Bose–Hubbard model on the diamond lattice at filling 2/3

Each site of the infinite diamond lattice holds any number of bosons, n = b†b. A site has 4 neighbours.
H = −Σ_⟨ij⟩ K_ij + Σ u_i, with K_ij = b_i†b_j + h.c. and u = 10n(n − 1).
Bound e, the lowest energy per site at mean density ⟨n⟩ = 2/3.

Bounds and percentage ranges are rounded outwards (lower ends down, upper ends up). Gaps and other percentages come from the printed numbers.

Anderson's bound writes H as a sum of overlapping cluster Hamiltonians h, each at least its lowest level. A chemical potential handles the density: replacing u by v = u − 1.2n shifts e by −0.8. Each h conserves N = Σ n, so small N can be diagonalized (levels at or near the minimum are rounded down, to certified floors). For the tail of large N, h is bounded by a sum of one-site floors, since ±K_ij ≤ n_i + n_j.
A bond has h = −K₁₂ + ¼(v₁ + v₂). On |1, 1⟩, |2, 0⟩ (symmetrized) it is [−0.6, −2; −2, 4.4]. For N = 0…2 the lowest levels are 0, −1.3, −1.3016. For whole n the floor is 2.5n² − 3.8n ≥ 3n − 4.3 on each end, so h ≥ 3N − 8.6, which is at least 0.4 from N = 3 on. So e ≥ 0.8 + 2 × (−1.3016) ≥ −1.804.

For the star of bonds around a site, let h be 0.53u − 0.35n at the centre, plus the mean of 0.47u − 0.31n − 2K over its 4 neighbours. For N = 0…6 the lowest levels are 0, −1.223, −1.699, −1.9309, −1.9308, −1.559, 0.102. For whole n the floor is 5.3n² − 7.65n ≥ 2n − 4.35 on the centre and 1.175n² − 1.7525n ≥ 2n − 2.805 on each of 4 tips, so h ≥ 2N − 15.57, which is at least −1.57 from N = 7 on. The stars add up to H with u replaced by u − 0.66n, so e ≥ 0.44 − 1.9309 ≥ −1.491.

Trial states bound e from above. The best Gutzwiller product of one-site states that was found has probabilities P(0), P(1), … ≈ 0.351, 0.632, 0.017, <0.001, … with |⟨b⟩| = 0.62. From its unrounded amplitudes, on-site energy 0.351 and hopping −1.541 give e ≤ −1.190. Products of clusters of 2 sites, holding 1/4 of the bonds, give −1.215. Those of 4 sites, holding 3/8 of the bonds, give −1.229.

In the table, a cluster's bonds first have equal weights within a class, each with its share of its ends. Then each u, n and bond gets its own weight. The chemical potential is optimized for every entry. Sectors up to the listed N are certified one by one, on symmetric states, which hold the lowest level by Perron–Frobenius. A double star is a bond and every bond that touches it. Gaps from the reweighted bounds to −1.229 are relative to T = 1.57, the size of the hopping energy in the cluster product.
clusters | sites | N ≤ | states in the largest sector | e ≥ (equal) | e ≥ (reweighted) | gap | seconds
bonds | 2 | 24 | 13 | −1.802 | −1.802 | 36% | 0.06
stars | 5 | 8 | 53 | −1.492 | −1.491 | 17% | 0.08
hexagons | 6 | 9 | 185 | −1.550 | −1.550 | 20% | 0.07
double stars | 8 | 12 | 2130 | −1.452 | −1.428 | 13% | 0.6

Once averaged over the lattice's symmetries, a state has the same ⟨n⟩, ⟨u⟩ and ⟨K⟩ throughout each class, and reweighting exploits that. The optimum of the equally weighted double stars has these uncertified averages:
part | averages | its best share of the class's u or K
α: 2 sites of degree 4 | ⟨n⟩ = 0.66, ⟨u⟩ = 0.339 | 0.66
β: 6 sites of degree 1 | ⟨n⟩ = 0.68, ⟨u⟩ = 0.322 | 0.34
1 bond α–α | ⟨K⟩ = 0.74 | 0.28
6 bonds α–β | ⟨K⟩ = 0.92 | 0.72
After reweighting, ⟨u⟩ = 0.334 on sites and ⟨K⟩ = 0.88 on bonds. Leaving the weights of n, of u or of the bonds unoptimized gives −1.429, −1.434 or −1.451. With all weights free, also making equivalent sites agree on every P(n) up to n = 4 adds nothing visible. At the reweighted optimum (−1.428) the 8-site cluster has N = 5 and 6 with weights 0.67 and 0.33, and P(n) ≈ 0.350, 0.633, 0.017, <0.001, … on a site of degree 4, against 0.351, 0.632, 0.017, <0.001, … in the cluster product. Thus −1.428 ≤ e ≤ −1.229, and the Gutzwiller bound is too high by 2.4% to 16% of T.

With the hopping scaled by s, using reweighted double stars:
s | e ≥ | Gutzwiller e ≤ | its largest |⟨b⟩|
1/4 | −0.288 | −0.238 | 0.50
1/2 | −0.625 | −0.512 | 0.54
3/4 | −1.006 | −0.828 | 0.58
5/4 | −1.885 | −1.597 | 0.66
3/2 | −2.375 | −2.046 | 0.68
2 | −3.428 | −3.041 | 0.72
As e is concave in s, the true hopping energy at s = 1 is at least (−3.428 + 1.229)/1 = −2.199 and at most (−1.229 + 0.288)/0.75 < −1.254.